A random-field ferromagnet on the square lattice, repeating every 20 sites

The infinite square lattice consists of the integer points (x, y), with metric R² = x² + y². Spins σ = ±1 have H = −Σ J σσ′ − Σ η σ, with bonds on the pairs at R² = 1. The couplings have periods (5,0) and (0,4). Counting x from 0 along each row, the rows y = 0 to 3 of a cell are abcde, fghij, klmno, pqrst. Two letters name a bond, which may cross into the next cell. Unless listed, J = 1 and η = 0.

Sample 1: η = −1 on h, o; η = −2 on c, q, t; η = 2 on i; η = −3 on a, n, r; η = 3 on k; η = −4 on f, l; η = 4 on b, d, j, p, s.
Sample 2: η = −1 on f; η = 1 on i; η = −2 on g; η = 2 on m; η = −3 on t; η = 3 on o; η = −4 on c; η = 4 on n, q.
Sample 3: η = 1 on c, i, s; η = −2 on g; η = 2 on b, l; η = −3 on q, r; η = 3 on n, o; η = −4 on a, d; η = 4 on e, k, p.
Sample 4: η = −1 on d, h, l, s; η = −2 on c, j, r; η = 2 on t; η = −3 on g, i, n, p; η = −4 on b, o; η = 4 on f, q.

Bound each sample's ground-state energy per cell, E₀, over all configurations of the infinite lattice.

Per cell, E = −S + 2W, where S is the sum of the strengths |J| and |η|, and W is that sum over the broken (positive) terms. A path of bonds between opposite fields, written [a…b], must break a bond or an end's field. If such paths are weighted so that those through each term add to at most its strength, their total weight is at most W. Those tried here repeat no letter and have at most 6 terms.

Sample 1 has S = 90. Its shortest candidates have 3 terms ([ab], [ap], [bc], [bq], [cd], [fj], [fk], [hi], [in], [jo], [kl], [ko], [ns], [pq], [pt], [rs], [st]), and the best weights give W ≥ 16. Breaking ab, ap, bc, bq, cd, fj, fk, hi, in, kl, ns, pq, pt, rs, st, o in every cell (a single letter is a field) would pay for these, but gives [aej] no break. Allowing up to 4 terms (65 candidates) gives 19.
The certificate puts weight 1 on [ap], [ab], [bq], [bc], [cd], [fk], [fj], [hi], [in], [kl], [ko], [ns], [pq], [pt], [rs], [st], [aej], [bgf], [jon]. So E₀ ≥ −90 + 2·19 = −52.
Setting σ = +1 only on d, e, i, j, k, o, p, s, t breaks ae, ap, cd, fj, fk, hi, in, kl, no, ns, pq, rs, b, o, t, so W = 19 and E₀ = −52. The shortest paths proved 84% of W.

Sample 2 has S = 64. Its shortest candidate has 3 terms ([ot]), and the best weights give W ≥ 1. Breaking ot in every cell would pay for it, but gives [chm] no break. Allowing up to 4, 5 terms (18, 57 candidates) gives 9, 10.
The certificate puts weight 1 on [ot], [chm], [crm], [cdi], [cbq], [fjo], [glq], [nst], [qpt], [ghin]. So E₀ ≥ −64 + 2·10 = −44.
Setting σ = +1 on the whole cell breaks c, f, g, t, so W = 10 and E₀ = −44. The shortest paths proved 10% of W. A ground state can break terms with spare strength only at zero density, and here these are ab, ae, af, ap, bg, de, ds, ej, et, fg, fk, ij, kl, ko, kp, lm, mn, no, qr, rs, n, o, q.

Sample 3 has S = 81. Its shortest candidates have 3 terms ([ab], [ae], [ap], [bg], [bq], [cd], [cr], [de], [di], [ds], [gl], [lq], [pq], [rs]), and the best weights give W ≥ 11. Breaking ae, ap, de, di, gl, lq, pq, b, c, s in every cell would pay for these, but gives [afk] no break. Allowing up to 4, 5 terms (37, 144 candidates) gives 15, 16.
The certificate puts weight 1 on [ap], [ab], [ae], [bq], [cd], [ds], [de], [gl], [lq], [pq], [din], [gfk], [nsr], [nmr], [afje], [ihcr]. So E₀ ≥ −81 + 2·16 = −49.
Setting σ = +1 on the whole cell breaks a, d, g, q, r, so W = 16 and E₀ = −49. The shortest paths proved 69% of W. Strength is spare on bc, bg, et, gh, hm, ij, jo, kl, ko, kp, lm, no, ot, pt, qr, st, e, k, o, p.

Sample 4 has S = 80. Its shortest candidates have 3 terms ([bq], [fg], [fj], [lq], [ot], [pq], [pt], [qr], [st]), and the best weights give W ≥ 8. Breaking bq, fg, fj, lq, pq, qr, t in every cell would pay for these, but gives [baf] no break. Allowing up to 4 terms (31 candidates) gives 10.
The certificate puts weight 1 on [bq], [fg], [fj], [lq], [pq], [pt], [qr], [st], [fko], [fap]. So E₀ ≥ −80 + 2·10 = −60.
Setting σ = −1 on the whole cell breaks f, q, t, so W = 10 and E₀ = −60. The shortest paths proved 80% of W.

All this took 0.4 s, with the cell's paths already listed.